Exact dimer ground states of a spin-(½, ½, 1, 1, 3/2) chain with two dimers and a lone spin per cell

Each cell n ∈ ℤ has spins aₙ, bₙ, cₙ, dₙ and fₙ of lengths ½, ½, 1, 1 and 3/2 (ħ = 1), in that order. With Tₙ = aₙ + bₙ and Uₙ = cₙ + dₙ,

H = D + λV, D = Σₙ [0.5 Tₙ² + 0.5 Uₙ²], V = Σₙ [cₙ·Tₙ₊₁ + fₙ·Tₙ₊₁ + cₙ·Tₙ + dₙ·Tₙ].

Singlets on these dimers have energy 0. Bracket the range −λ₋ ≤ λ ≤ λ₊ in which no state is lower.

Bounds are rounded outwards (lower ones down, upper ones up), but values after ≈ are rounded to the nearest. Percentages come from the printed bounds.

If C is a spin, or a sum of spins, outside a dimer of total spin T, and has length at most ℓ, then −r T²/2 ≤ C·T ≤ ℓ T²/2, with r = 1 for ℓ = ½ and ℓ + 1 otherwise, the triplet being the worst case. H ≥ 0 as long as each dimer's term in D pays for its terms in λV.

For λ > 0, the terms of V, grouped by dimer, obey (cₙ₋₁ + fₙ₋₁ + cₙ + dₙ)·Tₙ ≥ −(11/2) Tₙ²/2, so λ₊ ≥ 2/11. H is also the sum of the translates of

0.01 T₁² + 0.49 T₂² + 0.5 U₁² + λ[c₁·T₂ + f₁·T₂ + c₁·T₁ + d₁·T₁],

which on a₁…b₂ first turns negative at |λ| = 0.3446 for total spin ½, 0.3458 for 3/2, 0.5888 for 5/2 and 1.5401 for 7/2 (and no sooner for any other), so λ₊ ≥ 0.344.

Any state with ⟨λV⟩ < 0 wins once |λ| > ⟨D⟩/|⟨V⟩|. Trial states that gained little or nothing are left out. As a product state that repeats every cell, couple c₁ with d₁ to a singlet, so that ⟨c₁·d₁⟩ = −2; couple f₁ with a₂ + b₂ (spin 1) to total spin ½, pointing up, so that, for example, ⟨f₁·a₂⟩ = −5/4, ⟨fᶻ₁⟩ = 5/6 and ⟨aᶻ₂⟩ = −1/6. Per cell this has ⟨D⟩ = 1 and ⟨V⟩ = −5/2, so λ₊ ≤ 2/5. The best state of a finite run, with singlets and unpolarized lone spins elsewhere, gives λ₊ ≤ 0.3511 on c₁…b₂ (total spin ½). Matrix-product states of bond dimension χ give λ₊ ≤ 1.1030/3.1637 ≤ 0.3487 (χ = 8) and 1.1048/3.1760 ≤ 0.3479 (χ = 16). The shares printed above for a₁…b₂ are rounded, so its optimized bound below is higher. Sharing each term among its copies in a cluster, equally or optimally, gives these lower bounds on λ₊:

best cluster tried of each length | equal shares | optimized | short of 0.3479 by | time
a₁…b₂ | 0.184 | 0.3457 | 0.63% | 0.06 s
f₁…b₃ | 0.309 | 0.3458 | 0.60% | 0.3 s
a₁…d₂ | 0.175 | 0.3468 | 0.32% | 2 s

So 0.3468 ≤ λ₊ ≤ 0.3479. The lower bound comes from the row a₁…d₂, and the upper from the state with χ = 16, by separate certificates that are not printed.

For λ < 0, the terms of −V, grouped by dimer, obey −(cₙ₋₁ + fₙ₋₁ + cₙ + dₙ)·Tₙ ≥ −(9/2) Tₙ²/2, so λ₋ ≥ 2/9. H is also the sum of the translates of

0.025 T₁² + 0.475 T₂² + 0.5 U₁² + λ[c₁·T₂ + f₁·T₂ + c₁·T₁ + d₁·T₁],

which on a₁…b₂ first turns negative at |λ| = 0.5241 for total spin 3/2, 0.4975 for 5/2, 0.4950 for 7/2 and 0.6288 for 9/2 (and no sooner for any other), so λ₋ ≥ 0.495.

As a product state that repeats every cell, couple c₁ + a₂ (spin 3/2) with d₁ to total spin ½, pointing up, so that ⟨c₁·d₁⟩ = −5/3, ⟨d₁·a₂⟩ = −5/6, ⟨cᶻ₁⟩ = 5/9, ⟨aᶻ₂⟩ = 5/18 and ⟨dᶻ₁⟩ = −1/3; point b₁, f₁ up. Per cell this has ⟨D⟩ = 11/9 and ⟨V⟩ = 343/162, so λ₋ ≤ 198/343 ≈ 0.5773. Finite runs give λ₋ ≤ 0.5206 on c₁…b₂ (total spin 5/2). Matrix-product states give λ₋ ≤ 1.2860/2.5558 ≤ 0.5032 (χ = 4) and 1.2104/2.4261 ≤ 0.499 (χ = 8). Clusters give these lower bounds on λ₋:

best cluster tried of each length | equal shares | optimized | short of 0.499 by | time
a₁…b₂ | 0.281 | 0.4950 | 0.80% | 0.07 s
f₁…b₃ | 0.437 | 0.4951 | 0.78% | 0.4 s
a₁…d₂ | 0.260 | 0.4954 | 0.72% | 2 s

So 0.4954 ≤ λ₋ ≤ 0.499. The lower bound comes from the row a₁…d₂, and the upper from the state with χ = 8, by separate certificates that are not printed.